Boundary terms in a cluster bound for the spinless t–V model on a chain with 10-rings and six sites per cell at n = 1/4

Spinless fermions move on an infinite one-dimensional lattice with sites A, B, C, D, E and F in each cell. Each cell's bonds, with the far end's cell offset in brackets, are of three types:
  α: A–E, B–E, A–C(1), C–B(1)
  β: C–D, E–F
  γ: D–F
Coordination numbers are 2 for A, B, D and F, and 3 for C and E.

  H = Σ_bonds [−t T_ij + V n_i n_j],

with T_ij = c†_i c_j + h.c. and n_i = c†_i c_i. Here t = 1 and V = 2. There are n = 1/4 fermions per site, or 3/2 per cell, and e is the ground-state energy per site.

Take the cluster A0 B0 C0 D0 E0 F0 B1, with sites numbered 1 to 7 in that order. Sites are named by position, so B1 is site B of cell 1. Which equalities between the means of equivalent operators raise its lower bound on e most, starting from equal weights?

Bounds are rounded outwards (lower ones down, upper ones up). Gaps and percentages come from the printed numbers.

Averaging a ground state over the lattice's symmetries keeps its energy and gives equivalent terms equal means. The equivalent sites are A ~ B, C ~ E and D ~ F. So if a cluster operator h has the same total coefficient, for each type of term, as one cell of H − μ Σ n_i, then 6e − 1.5μ = ⟨h⟩, which is at least the lowest level λ of h over all sectors of particle number. Each bound has its own best μ, and a cluster's means refer to a mixture of the lowest states of h with the right density. The cluster has the bonds α 15 25 37, β 34 56, γ 46. Equal weights give
  h = −(4/3)(T_15 + T_25 + T_37) − (T_34 + T_46 + T_56) + (8/3)(n_1 n_5 + n_2 n_5 + n_3 n_7) + 2(n_3 n_4 + n_4 n_6 + n_5 n_6) − μ[(2/3)(n_1 + n_2 + n_7) + (n_3 + n_4 + n_5 + n_6)],
and e ≥ −0.57083 at μ ≈ −1.92. The largest sector has 35 states. Some of the means that should agree are (uncertified)
  T_15 0.632, T_25 0.632, T_37 0.654;
  n_1 0.238, n_2 0.238, n_7 0.337;
  n_3 0.319, n_5 0.421;
  n_4 0.120, n_6 0.098.

Upper bounds come from trial states. Uncorrelated sites, filled at random, have energy 7/48. A Hartree–Fock state with about equal densities on equivalent sites gives e ≤ −0.45461. Matrix-product states of bond dimension 16, 40 and 100 give e ≤ −0.46650, −0.46746 and −0.46755. A gap is the distance from a lower bound to −0.46755, relative to the energy 7/48 + 0.46755 ≈ 0.61338 gained over the uncorrelated sites.

If operators O₁ and O₂ are equivalent in the lattice, a multiple of O₁ − O₂ may be added to h, and the best one forces ⟨O₁⟩ = ⟨O₂⟩. For the five types of operator whose means disagree most, among simple ones on up to three orbitals, imposing just the most violated relation gives
  T_47 − T_16, with mean 0.104: e ≥ −0.56896;
  n_5 − n_3, with mean 0.102: e ≥ −0.56772;
  n_7 − n_1, with mean 0.099: e ≥ −0.56902;
  n_5 T_37 − n_3 T_15, with mean 0.074: e ≥ −0.56817;
  n_5 T_47 − n_3 T_16, with mean 0.074: e ≥ −0.56790.
Each step below makes such trials and keeps the best, reoptimizing all coefficients. An arrow is a translation, and ~ another symmetry.
step | O₁ | O₂ | their sites | ⟨O₁⟩, ⟨O₂⟩ before | both after | lower bound | its rise as a share of the starting gap
1 | n_5 | n_3 | E0 ~ C0 | 0.421, 0.319 | 0.367 | −0.56772 | 3.0%
2 | T_47 | T_26 | D0 B1 ~ B0 F0 | 0.367, 0.285 | 0.324 | −0.56675 | 0.9%
3 | T_37 | T_15 | C0 B1 ~ A0 E0 | 0.690, 0.588 | 0.631 | −0.56476 | 1.9%
4 | n_7 | n_2 | B1 → B0 | 0.262, 0.231 | 0.248 | −0.56454 | 0.2%
5 | T_36 | T_45 | C0 F0 ~ D0 E0 | 0.158, 0.126 | 0.140 | −0.56437 | 0.2%
6 | T_34 | T_56 | C0 D0 ~ E0 F0 | 0.405, 0.398 | 0.402 | −0.56430 | 0.1%
7 | n_3 T_57 | n_5 T_13 | C0 E0 B1 ~ E0 A0 C0 | −0.006, −0.011 | −0.008 | −0.56429 | 0.01%

Steps 2, 5 and 7 bring in operators that h did not contain. Rounded to three decimals, the final certificate, at μ = −1.656, adds to h
  0.378(n_5 − n_3) + 0.086(T_47 − T_26) + 0.223(T_37 − T_15) + 0.222(n_7 − n_2) + 0.069(T_36 − T_45) + 0.149(T_34 − T_56) + 0.044(n_3 T_57 − n_5 T_13).
With 0, 1, 2, … fermions the lowest levels are about 0.00, −0.902, −0.901, 0.64, 2.17, 6.61, 13.65, 23.94. The proved minimum gives e ≥ [−0.90245 − 1.656 × 1.5]/6 ≥ −0.56441. A separate certificate, not shown, has less rounded coefficients, and its own minimum over all particle numbers gives −0.56429.

Optimizing the weights of H's terms imposes 10 relations and gives −0.56426. Whole families add to that:
family | more relations | lower bound | share of that gap closed
+ the families on up to two orbitals together | 14 | −0.56424 | 0.02%
+ the families on up to three orbitals together | 90 | −0.56424 | 0.02%
The families T_ij, n_i n_j, n_k T_ij and n_k n_i n_j, with 90 relations in all, gain next to nothing alone and have no row. The last row took <0.1 s from a warm start, and the seven chosen relations reach 99.2% of its gain over their starting point.

The gap 0.09669 of the best bound splits among the terms of H by the difference of their uncertified means:
term | coefficient per site | mean in the bound | in the best trial state | part of the gap
T_ij on α bonds | −2/3 | 0.615 | 0.381 | 0.156
n_i n_j on α bonds | 4/3 | 0.0001 | 0.010 | 0.013
T_ij on β bonds | −1/3 | 0.402 | 0.486 | −0.028
n_i n_j on β bonds | 2/3 | 0.003 | 0.008 | 0.003
T_ij on γ bonds | −1/6 | 0.145 | 0.432 | −0.048
n_i n_j on γ bonds | 1/3 | 0.004 | 0.007 | 0.001

Result: −0.56424 ≤ e ≤ −0.46755, a gap of 16%. The lower bound comes from adding the families on up to two orbitals together, by a separate certificate that is not shown. The best mean-field energy found, −0.45461, is too high by 0.01294 to 0.10963.